A ladder of bounds on the lowest ¹A₁, ³A₁ and ³E levels of He₂H₃⁵⁺ (centred tetrahedron, R = 1 bohr)

Two electrons move in the continuum around fixed nuclei: He(2), H(1), H(2) and H(3) form a regular tetrahedron, at a distance R from He(1) at its centre, where R = 1. In atomic units Ĥ = h₁ + h₂ + 1/r₁₂, with h = −∇²/2 − 2/r_He(1) − 2/r_He(2) − 1/r_H(1) − 1/r_H(2) − 1/r_H(3). Energies omit the nuclear repulsion, 3·2/1 + 4/1 + 3·1/1.633 + 3·2/1.633 ≈ 15.511. The point group is C3v, with He(1) at (0, 0, 0.14), He(2) at (0, 0, −0.86) and H(1) at (0.94, 0, 0.48) and the others placed by symmetry. In each of the sectors ¹A₁ (totally symmetric), ³A₁ and ³E (transforming like x), the levels are E₀ ≤ E₁ ≤ …, with each multiplet counted once. Enclose E₀.

Bounds are rounded outwards (lower ones and ρ down, upper ones up). Percentage gaps come from the printed numbers.

The simplest bound unites the centres. With the hydrogen-like g_A = −∇²/2 − 7/r_A, h = (2/7)g_He(1) + (2/7)g_He(2) + (1/7)g_H(1) + (1/7)g_H(2) + (1/7)g_H(3), so dropping the repulsion and filling each g's shells gives at least −49 for singlets (1s²) and −30.625 for triplets (1s 2s). The states of h below −1.09 are counted by the eigenvalues above 1 of its Birman–Schwinger kernel. Expanding that in 1925 Sturmians, with a bound on the rest, shows that eigenvalue number 31 is at most 0.969, so there are only 30: 11×a₁ + 9×e + a₂. Gaussian orbitals |i⟩ approximate those, and 4×a₁ + 3×e more allow for correlation. Bounds on their residuals prove h ≥ Σ eᵢ|i⟩⟨i| − 1.09(1 − P), where P projects on all 40. These are the main ones used below, with their radius about the centre of charge, their mean inverse distance from each kind of centre (which shows where they sit) and their e:

orbital | √⟨r²⟩ | ⟨1/r_He(1)⟩ | ⟨1/r_He(2)⟩ | ⟨1/r_H(1)⟩ | e
1a₁ | 0.740 | 2.10 | 1.28 | 0.92 | −6.990
2a₁ | 1.09 | 1.18 | 1.85 | 0.76 | −4.975
1e | 1.25 | 1.01 | 0.74 | 0.93 | −4.097
3a₁ | 1.61 | 1.14 | 0.68 | 0.75 | −3.358
4a₁ | 1.7 | 0.73 | 0.79 | 0.66 | −2.704
2e | 1.7 | 0.69 | 0.74 | 0.67 | −2.628
3e | 1.9 | 0.64 | 0.57 | 0.62 | −2.414
5a₁ | 2.3 | 0.59 | 0.73 | 0.45 | −2.262

¹A₁ has 15·16/2 (a₁⊗a₁) + 12·13/2 (e⊗e) + 1·2/2 (a₂⊗a₂) = 199 configurations. ³A₁ has 15·14/2 (a₁⊗a₁) + 12·11/2 (e⊗e) = 171 configurations. ³E has 15·12 (a₁⊗e) + 12·11/2 (e⊗e) + 12·1 (e⊗a₂) = 258 configurations. Without repulsion a configuration has its bare energy, the sum of its e. A state with an electron outside P is only known to lie above −6.990 − 1.09 = −8.080, a ceiling on every bound from these orbitals. Bazley's projection restores part of the repulsion: by Cauchy–Schwarz, 1/r₁₂ is at least the operator that is (Q r₁₂ Q)⁻¹ on a set Q of configurations and 0 elsewhere, so that replacement lowers every level.

Alone in Q, a configuration is lifted by 1/⟨r₁₂⟩, which is less than its true ⟨1/r₁₂⟩, while the others stay at their bare energies. The lowest few are:

sector | configuration | bare | ⟨r₁₂⟩ | bare + 1/⟨r₁₂⟩ | ⟨1/r₁₂⟩
¹A₁ | (1a₁)² | −6.990 − 6.990 = −13.980 | 0.9494 | −12.93 | 1.39
¹A₁ | 1a₁ 2a₁ | −6.990 − 4.975 = −11.965 | 1.012 | −10.98 | 1.31
¹A₁ | 1a₁ 3a₁ | −6.990 − 3.358 = −10.348 | 1.601 | −9.72 | 0.944
¹A₁ | (2a₁)² | −4.975 − 4.975 = −9.950 | 1.283 | −9.17 | 1.12
³A₁ | 1a₁ 2a₁ | −6.990 − 4.975 = −11.965 | 1.384 | −11.24 | 0.827
³A₁ | 1a₁ 3a₁ | −6.990 − 3.358 = −10.348 | 1.671 | −9.75 | 0.694
³A₁ | 1a₁ 4a₁ | −6.990 − 2.704 = −9.694 | 1.739 | −9.12 | 0.673
³A₁ | 1a₁ 5a₁ | −6.990 − 2.262 = −9.252 | 2.282 | −8.81 | 0.527
³E | 1a₁ 1e | −6.990 − 4.097 = −11.087 | 1.459 | −10.40 | 0.793
³E | 1a₁ 2e | −6.990 − 2.628 = −9.618 | 1.759 | −9.05 | 0.661
³E | 1a₁ 3e | −6.990 − 2.414 = −9.404 | 1.902 | −8.88 | 0.610
³E | 2a₁ 1e | −4.975 − 4.097 = −9.072 | 1.600 | −8.45 | 0.718

With Q made of all configurations of the lowest orbitals (44 s in all), each sector's first two levels are bounded as follows:

orbitals | size of Q in ¹A₁ | E₀ ≥ | E₁ ≥ | size of Q in ³A₁ | E₀ ≥ | E₁ ≥ | size of Q in ³E | E₀ ≥ | E₁ ≥
1 | 1 | −12.927 | −11.965 | 0 | −11.965 | −10.348 | 0 | −11.087 | −9.618
2 | 3 | −12.902 | −10.966 | 1 | −11.243 | −10.348 | 0 | −11.087 | −9.618
4 | 4 | −12.885 | −10.963 | 1 | −11.243 | −10.348 | 2 | −10.401 | −9.618
5 | 7 | −12.840 | −10.961 | 3 | −11.223 | −9.748 | 3 | −10.387 | −9.618
8 | 13 | −12.838 | −10.942 | 7 | −11.218 | −9.748 | 9 | −10.381 | −9.404
13 | 25 | −12.829 | −10.912 | 16 | −11.206 | −9.739 | 26 | −10.363 | −9.044
19 | 49 | −12.819 | −10.909 | 36 | −11.202 | −9.724 | 57 | −10.361 | −9.037
30 | 112 | −12.812 | −10.897 | 91 | −11.196 | −9.717 | 144 | −10.354 | −9.025
34 | 147 | −12.805 | −10.876 | 123 | −11.193 | −9.716 | 185 | −10.352 | −9.010
40 | 199 | −12.753 | −10.827 | 171 | −11.170 | −9.691 | 258 | −10.331 | −9.005

For a normalized ψ of K symmetrized correlated Gaussians, λ = ⟨Ĥ⟩ is an upper bound and r = (Ĥ − λ)ψ is the residual. If λ < ρ ≤ E₁, then (Ĥ − E₀)(Ĥ − ρ) ≥ 0, which gives Temple's E₀ ≥ λ − ‖r‖²/(ρ − λ). Even with half its kinetic energy, h is certified to stay above −9.4. So with T the electrons' kinetic energy and any s > 0, Ĥ + c ≥ (T + s)/2 for c = 18.8 + s/2. Dividing the product by Ĥ + c discounts the residual's short wavelengths, and gives the weighted bound E₀ ≥ λ − μ(ρ + c)/(ρ − λ) for a certified μ ≥ 2⟨r|(T + s)⁻¹|r⟩. Both norms are rounded up far enough to cover the rounding of λ.

¹A₁ has ρ = −10.827, s = 5 and c = 21.3:

K | λ | ‖r‖² | μ | Temple's bound | weighted bound | seconds
2 | −12.376 | 10.4 | 0.368 | −19.10 | −14.865 | 0.2
4 | −12.584 | 9.80 | 0.199 | −18.17 | −13.771 | 0.4
8 | −12.659 | 7.25 | 0.0663 | −16.62 | −13.039 | 0.9
16 | −12.6838 | 3.43 | 0.0168 | −14.54 | −12.7786 | 2.0
32 | −12.6900 | 1.75 | 0.00298 | −13.630 | −12.7068 | 5.7
64 | −12.69117 | 0.711 | 0.000363 | −13.073 | −12.69321 | 19
128 | −12.691303 | 0.301 | 4.10×10⁻⁵ | −12.853 | −12.691534 | 64

In the last row ρ − λ = 1.864303, so the weighted bound subtracts 4.10×10⁻⁵·10.473/1.864303 ≤ 0.000231.

³A₁ has ρ = −9.691, s = 5 and c = 21.3:

K | λ | ‖r‖² | μ | Temple's bound | weighted bound | seconds
2 | −10.772 | 13.0 | 0.551 | −22.8 | −16.690 | 0.2
4 | −11.022 | 11.0 | 0.237 | −19.29 | −13.090 | 0.4
8 | −11.114 | 7.27 | 0.0779 | −16.23 | −11.750 | 1.0
16 | −11.146 | 4.23 | 0.0196 | −14.06 | −11.303 | 2.3
32 | −11.1546 | 2.10 | 0.00362 | −12.59 | −11.1834 | 6.1
64 | −11.15601 | 0.944 | 0.000432 | −11.801 | −11.15944 | 18
128 | −11.156170 | 0.390 | 5.39×10⁻⁵ | −11.423 | −11.156598 | 65

In the last row ρ − λ = 1.465170, so the weighted bound subtracts 5.39×10⁻⁵·11.609/1.465170 ≤ 0.000428.

³E has ρ = −9.005, s = 5 and c = 21.3:

K | λ | ‖r‖² | μ | Temple's bound | weighted bound | seconds
2 | −10.084 | 6.39 | 0.263 | −16.01 | −13.081 | 0.2
4 | −10.225 | 6.40 | 0.162 | −15.48 | −11.858 | 0.4
8 | −10.286 | 4.25 | 0.0572 | −13.61 | −10.836 | 1.0
16 | −10.309 | 2.26 | 0.0169 | −12.05 | −10.469 | 2.3
32 | −10.3162 | 1.20 | 0.00328 | −11.232 | −10.3470 | 6.1
64 | −10.31755 | 0.606 | 0.000575 | −10.780 | −10.32294 | 18
128 | −10.317752 | 0.301 | 0.000101 | −10.548 | −10.318698 | 69

In the last row ρ − λ = 1.312752, so the weighted bound subtracts 0.000101·12.295/1.312752 ≤ 0.000946.

Here are the lower bounds together. In brackets is each one's gap to the best upper bound, relative to the ionization energy (the ion's ground energy, from a separate trial function, less this level's upper bound: −6.988 + 12.691 = 5.703 for ¹A₁, −6.988 + 11.156 = 4.168 for ³A₁, −6.988 + 10.317 = 3.329 for ³E).

method | ¹A₁ | ³A₁ | ³E
united centres | −49 (637%) | −30.625 (467%) | −30.625 (610%)
bare | −13.980 (23%) | −11.965 (19%) | −11.087 (23%)
Bazley, one configuration | −12.927 (4.1%) | −11.243 (2.1%) | −10.402 (2.5%)
Bazley, 40 orbitals | −12.753 (1.1%) | −11.170 (0.33%) | −10.331 (0.40%)
Temple | −12.853 (2.8%) | −11.423 (6.4%) | −10.548 (6.9%)
weighted | −12.691534 (0.0041%) | −11.156598 (0.010%) | −10.318698 (0.028%)
E₀ ∈ | [−12.691534, −12.691303] | [−11.156598, −11.156170] | [−10.318698, −10.317752]

³A₁ − ¹A₁ is in [1.534705, 1.535364], and the first row whose bound on ³A₁ proves that order is "bare". ³E − ¹A₁ is in [2.372605, 2.373782], and the first row whose bound on ³E proves that order is "bare". Adding at least 15.511 for the centres puts ¹A₁ above 2.819, at least 6.819 above separated ground-state He⁺ + He⁺ + H⁺ + H⁺ + H⁺ (−2 − 2 = −4). Adding at least 15.511 for the centres puts ³A₁ above 4.354, at least 8.354 above separated ground-state He⁺ + He⁺ + H⁺ + H⁺ + H⁺. The lowest triplet is ³A₁, as the same methods give ³E ≥ −10.318698 and ³A₂ ≥ −8.115. The last trial functions have these means, which are not bounds (Σ runs over the electrons, and equivalent centres are averaged):

state | kinetic energy | r₁₂ | 1/r₁₂ | Σ1/r_He(1) | Σ1/r_He(2) | Σ1/r_H(1)
¹A₁ | 4.454 | 1.07 | 1.190 | 3.847 | 2.599 | 1.815
³A₁ | 5.538 | 1.45 | 0.784 | 3.160 | 3.071 | 1.672
³E | 4.376 | 1.55 | 0.740 | 2.972 | 2.012 | 1.822